Consistent marginals for the spin-1 XY J₁–J₂ chain

Each site n ∈ ℤ has a spin Sₙ of length 1 (ħ = 1), and

H = Σₙ [−SˣₙSˣₙ₊₁ − 0.75 SʸₙSʸₙ₊₁ − 0.5 SˣₙSˣₙ₊₂ − 0.375 SʸₙSʸₙ₊₂].

Bound the ground-state energy per site, e, by requiring a cluster's density matrix to look translation invariant.

Gaps and percentages come from the printed, rounded numbers, unless stated otherwise.

On S₁…S₄, sharing each term equally among its copies gives

K = −(1/3) (Sˣ₁Sˣ₂ + Sˣ₂Sˣ₃ + Sˣ₃Sˣ₄) − (1/4) (Sʸ₁Sʸ₂ + Sʸ₂Sʸ₃ + Sʸ₃Sʸ₄ + Sˣ₁Sˣ₃ + Sˣ₂Sˣ₄) − (3/16) (Sʸ₁Sʸ₃ + Sʸ₂Sʸ₄),

whose translates add up to H. The sectors of K begin at −1.585745 for even parity of the number of steps down from all spins up and −1.567 for odd. So e ≥ −1.58575 (bounds are verified and rounded outwards). Averaged over translations, the true state has the same reduced density matrix (marginal) on S₁S₂S₃ and S₂S₃S₄, and minimizing ⟨K⟩ under that condition raises the bound to −1.57959. To see what matters, each row below requires one more operator to have the same mean on all its copies in the cluster. Each was picked for its gain and simplicity, from up to 13 tried at that step. Any last rows that gained almost nothing are left out.

operator | copies' means in the previous optimal density matrix | e ≥ | part of the full gain so far | lost if only this row is dropped (from unrounded values)
SˣₙSˣₙ₊₁ | 0.889, 0.869, 0.889 | −1.58158 | 68% | 77%
(Sᶻₙ)² | 0.455, 0.491, 0.491, 0.455 | −1.57983 | 96% | 28%
SʸₙSʸₙ₊₁ | 0.231, 0.224, 0.231 | −1.57976 | 97% | 1%

The multipliers of these conditions add terms that cancel between translates. Rounded, they give the certificate

K′ = −0.1 Sˣ₁Sˣ₂ − 0.8 Sˣ₂Sˣ₃ − 0.1 Sˣ₃Sˣ₄ − 0.25 Sʸ₁Sʸ₂ − 0.25 Sʸ₂Sʸ₃ − 0.25 Sʸ₃Sʸ₄ − 0.25 Sˣ₁Sˣ₃ − 0.25 Sˣ₂Sˣ₄ − 0.1875 Sʸ₁Sʸ₃ − 0.1875 Sʸ₂Sʸ₄ − 0.05 (Sᶻ₁)² + 0.05 (Sᶻ₂)² + 0.05 (Sᶻ₃)² − 0.05 (Sᶻ₄)².

The sectors of K′ begin at −1.579841 for even parity and −1.563 for odd. So e ≥ −1.57985. The last row's −1.57976 uses the multipliers before rounding, and the full −1.57959 uses all the conditions, in separate certificates.

On S₁…S₅, equal shares give −1.5680, and equal marginals on S₁…S₄ and S₂…S₅ give −1.5576.

operator | copies' means in the previous optimal density matrix | e ≥ | part of the full gain so far | lost if only this row is dropped (from unrounded values)
SˣₙSˣₙ₊₁ | 0.926, 0.906, 0.906, 0.926 | −1.5634 | 44% | 0.8%
SʸₙSʸₙ₊₁ | 0.210, 0.157, 0.157, 0.210 | −1.5598 | 79% | 3%
(Sᶻₙ)² | 0.453, 0.488, 0.498, 0.488, 0.453 | −1.5587 | 89% | 18%
SᶻₙSᶻₙ₊₁ | −0.100, −0.096, −0.096, −0.100 | −1.5579 | 97% | 8%

Rounded, the multipliers of these conditions give

K″ = −0.16 Sˣ₁Sˣ₂ − 0.32 Sˣ₂Sˣ₃ − 0.34 Sˣ₃Sˣ₄ − 0.18 Sˣ₄Sˣ₅ − 0.34 Sʸ₁Sʸ₂ − 0.02 Sʸ₂Sʸ₃ − 0.03 Sʸ₃Sʸ₄ − 0.36 Sʸ₄Sʸ₅ − 0.16 Sˣ₁Sˣ₃ − 0.18 Sˣ₂Sˣ₄ − 0.16 Sˣ₃Sˣ₅ − 0.12 Sʸ₁Sʸ₃ − 0.135 Sʸ₂Sʸ₄ − 0.12 Sʸ₃Sʸ₅ − 0.06 (Sᶻ₁)² + 0.12 (Sᶻ₃)² − 0.06 (Sᶻ₅)² − 0.22 Sᶻ₁Sᶻ₂ + 0.22 Sᶻ₂Sᶻ₃ + 0.24 Sᶻ₃Sᶻ₄ − 0.24 Sᶻ₄Sᶻ₅.

The sectors of K″ begin at −1.554 for even parity and −1.5581 for odd. So e ≥ −1.5581. The last row's −1.5579 uses the multipliers before rounding, and the full −1.5576 uses all the conditions, in separate certificates.

Matrix-product states of bond dimension χ give e ≤ −1.544 (χ = 2) and −1.545 (χ = 4 to 32). The best product state found has −1.5000, so the correlation energy is about 0.0450. The table's three lower bounds impose no condition, equal means for the terms of H, and equal marginals. The gap from the third to −1.545 is given relative to the correlation energy.

cluster | states | no condition | terms of H | marginals | gap | time
S₁S₂S₃ | 27 | −1.642 | −1.642 | −1.642 | 216% | 0.4 s
S₁…S₄ | 81 | −1.58575 | −1.5815 | −1.57959 | 77% | 0.07 s
S₁…S₅ | 243 | −1.5680 | −1.5592 | −1.5576 | 28% | 1 s

Hence −1.5576 ≤ e ≤ −1.545. The lower bound comes from the marginals on S₁…S₅, by a separate certificate that is not printed. On S₁…S₅, operators outside H close 11% of the gap left at −1.5592.

uncertified mean | optimum on 4 spins | on 5 | trial state
SˣₙSˣₙ₊₁ | 0.882 | 0.921 | 0.956
SʸₙSʸₙ₊₁ | 0.228 | 0.170 | 0.116
SˣₙSˣₙ₊₂ | 0.882 | 0.913 | 0.950
SʸₙSʸₙ₊₂ | 0.228 | 0.141 | 0.073
(Sᶻₙ)² | 0.482 | 0.489 | 0.494

The optimum has entropy under 0.01 bits on S₁…S₄ but 1.28 on S₁S₂S₃, a drop that no translation-invariant state can have. On S₁…S₅ the drop is 1.2 bits.

With coefficient g on O = SʸₙSʸₙ₊₂, equal marginals within S₁…S₄ and freshly optimized trial states with χ ≤ 16 give:

g | e ≥ | e ≤ | product state | gap | ⟨O⟩ at the optimum | in the trial state
−0.1875 | −1.548 | −1.535 | −1.500 | 37% | 0.121 | 0.043
−0.375 | −1.57959 | −1.545 | −1.5000 | 77% | 0.228 | 0.073
−0.5625 | −1.637 | −1.563 | −1.500 | 117% | 0.388 | 0.120
−0.75 | −1.728 | −1.602 | −1.500 | 124% | 0.582 | 0.776
−1.125 | −2.002 | −1.939 | −1.875 | 98% | 0.841 | 0.944